Inner projections for two charged anyons with statistics parameter 1/5 in a trap

Two anyons in a plane gain the phase exp(iπα), α = 1/5, on exchange, and their wavefunction vanishes at contact. They have H = ½(p₁² + p₂² + r₁² + r₂²) + V in oscillator units, with V = 10/r at distance r. E is the lowest level with relative angular momentum −2 + α and an unexcited centre of mass.

Bounds are rounded outwards (lower ones down, upper ones up). Gaps come from the printed numbers.

Write the state as f(r) times the free r^(9/5) exp(−r²/4). On f, H = 19/5 + K + V, and means ⟨…⟩ have the weight r^(23/5) exp(−r²/2). Here Krᵏ = k rᵏ − k(k + 18/5) rᵏ⁻², so Kr = −(23/5)/r + r and Kr² = −56/5 + 2r². Its levels are 0, 2, 4, 6, … ⟨Krᵏ⟩ = 0 and ⟨r⟩ = μ = √2 Γ(33/10)/Γ(14/5) ≈ 2.263629 give ⟨r⁻¹⟩ = (5/23)μ, ⟨r²⟩ = 28/5, ⟨r³⟩ = (33/5)μ, ⟨r⁴⟩ = 1064/25 and ⟨r⁵⟩ = (1419/25)μ.

Schwarz's inequality gives V ≥ |g⟩⟨g|/⟨g²/V⟩ for any g. Choosing g = (K − ε)f makes this weaker repulsion solvable: it lifts as many of K's levels above ε as the quadratic form G = ⟨fg⟩ + ⟨g²/V⟩ has negative directions. Try f = 1 + (50/23)r, with Kf = −10/r + (50/23)r and 1/V = r/10:
⟨f²⟩ = ⟨1 + (100/23)r + (2500/529)r²⟩ = 1 + (100/23)μ + 14000/529 = 14529/529 + (100/23)μ
⟨f Kf⟩ = ⟨−10/r − 500/23 + (50/23)r + (2500/529)r²⟩ = −(50/23)μ − 500/23 + (50/23)μ + 14000/529 = 2500/529
⟨rf²⟩ = ⟨r + (100/23)r² + (2500/529)r³⟩ = μ + 560/23 + (16500/529)μ = 560/23 + (17029/529)μ
⟨rf Kf⟩ = ⟨−10 − (500/23)r + (50/23)r² + (2500/529)r³⟩ = −10 − (500/23)μ + 280/23 + (16500/529)μ = 50/23 + (5000/529)μ
⟨r(Kf)²⟩ = ⟨100/r − (1000/23)r + (2500/529)r³⟩ = (500/23)μ − (1000/23)μ + (16500/529)μ = (5000/529)μ.
So G ≈ 6.8654 − 42.021ε + 9.7216ε², negative from 0.170 to 4.152. K's next level is 2, so this proves only E − 19/5 ≥ 2. This f has the exact cusp, so (K + V)f = 500/23 + (50/23)r, with mean 4.29148 and variance 0.695. Temple's bound would need a mean below the free level 2.

At ε = 3.999, two levels must be lifted:
f = 1 + 0.12r − 0.17r²
g = −0.552/r − 2.095 − 0.35988r + 0.33983r²
⟨fg⟩ ≈ −0.8840
⟨g²/V⟩ ≈ 0.4731;
f = 1 − 0.051r − 1.9r²
g = 0.2346/r + 17.281 + 0.152949r + 3.7981r²
⟨fg⟩ ≈ ⟨0.2346/r + 17.269 − 1.17412r − 29.0436r² − 0.484306r³ − 7.21639r⁴⟩ ≈ −462.28
⟨g²/V⟩ ≈ ⟨0.00550372/r + 0.810825 + 29.8705r + 0.706829r² + 13.1293r³ + 0.116183r⁴ + 1.44256r⁵⟩ ≈ 458.83.
G ≈ [[−0.4109, −0.00734], [−0.00734, −3.45]] is negative definite, so E − 19/5 ≥ 3.999. Bazley's projection on 1, 2, 4, 8 and 16 of K's eigenfunctions gives 2.000, 4.000, 4.024515, 4.024520 and 4.0245271.

Building f from the first n of 1, r, r², …, with Rayleigh–Ritz in the same, encloses E − 19/5. Gaps are relative to V's shift of this level, about 4.02.
n | lower | upper | gap | time
2 | 3.99 | 4.12 | 3.2% | 10 ms
3 | 3.999 | 4.029 | 0.75% | 10 ms
4 | 3.999 | 4.025 | 0.65% | 10 ms
6 | 4.02453030134 | 4.02453030135 | 2.5×10⁻¹⁰% | 20 ms
So 7.82453030134 ≤ E ≤ 7.82453030135.